Gap of an XYZ ferromagnet at its factorizing field on the square lattice with diagonals

Spins ½ sit on the square lattice with diagonals (each site has 4 axial bonds and 4 diagonal bonds). H sums a term h over the bonds: P + (1/2)Q, where P projects on 3|↑↑⟩ − 4|↓↓⟩ and Q on the singlet. Bound the least nonzero level Δ in the limit of large tori.

All bounds are rounded outwards (lower ones down, upper ones up). The percentage width comes from the printed bounds.

In Pauli matrices, h = 3/8 − (73/200)XX′ + (23/200)YY′ + (1/8)ZZ′ − (7/100)(Z + Z′). The two uniform products of |↑⟩ ± (√3/2)|↓⟩ have zero energy, and overlap by 1/7 per site.

Upper bounds. Call one ground state's spin 0 and the orthogonal spin 1. Then h gives 01 the energy 73/100 and 11 the energy 1/25, with amplitude 23/100 for 01 ↔ 10 and −2√3/25 for 01 ↔ 11. Waves of a few flips become orthogonal to both ground states on large tori. One flip spread evenly over all sites costs 8 × 24/25 = 192/25. The normalized uniform waves of one flip, two on axial bonds and two on diagonal bonds have the matrix [[192/25,−4√6/25,−4√6/25], [−4√6/25,559/50,23/25], [−4√6/25,23/25,513/50]], whose lowest level gives Δ ≤ 7.61. The best one-flip Bloch wave found gives Δ ≤ 4.921. Bloch waves of all configurations within 1, 2 moves of one flip (5, 33 per cell, 0.03 s) give 4.9057, 4.9055, and 99.7% of the best one's weight is on single flips. Allowing up to 4 moves gains nothing in the first 5 digits.

Lower bounds come from H² ≥ γH. In H², products of disjoint bonds are ≥ 0, and adjacent ones obey {h,h′} ≥ −c(h + h′), with c set by the worse parity sector of three spins:
on ↓↑↑, ↑↓↑, ↑↑↓, ↓↓↓: h + h′ = [[61,−25,0,−48], [−25,50,−25,0], [0,−25,61,−48], [−48,0,−48,128]]/100, {h,h′} = [[1800,−1525,2929,−4272], [−1525,1250,−1525,2400], [2929,−1525,1800,−4272], [−4272,2400,−4272,8192]]/10000, c = 0.1851 ≤ 0.186
Also (1/2)h ≤ h² ≤ h. So each bond is left with γ = 1/2 − 14 × 0.186 ≈ −2.1, which proves nothing.

Knabe's argument squares the star of bonds at each site, which counts each adjacent pair once and each h² twice. The star of 8 has gap ≥ 0.646. Then each bond is left with γ = 0.646 + 0.646 − 1, and Δ ≥ 0.292.
The triangles of bonds have gap 111/100. Square each instead, correct the count of h², and pay c for the adjacent pairs left over. Then the weakest bonds, the diagonal ones, are left with γ = 2 × 1.11 − 1 − 10 × 0.186 ≈ −0.64, which proves nothing.

A semidefinite program instead splits H² − γH, sharing out its nearby products and each P and Q among clusters so that every cluster's operator is ≥ 0:
clusters added | shapes so far | unknown weights | Δ ≥ | seconds
three connected sites | 5 | 14 | 0.735 | 0.04
a site with its neighbours and all their mutual bonds | 6 | 53 | 4.8954 | 7
loops of 3 and 4 sites | 7 | 57 | 4.8954 | 7
all connected sets of 4 | 28 | 240 | 4.8954 | 8
all connected sets of 5 | 122 | 1767 | 4.9013 | 19
two loops with a common bond, up to 7 sites | 123 | 1781 | 4.9013 | 20
Without the products of disjoint bonds, the last row would give 2.54.

So 4.9013 ≤ Δ ≤ 4.9055, a width of 0.086% of the upper bound.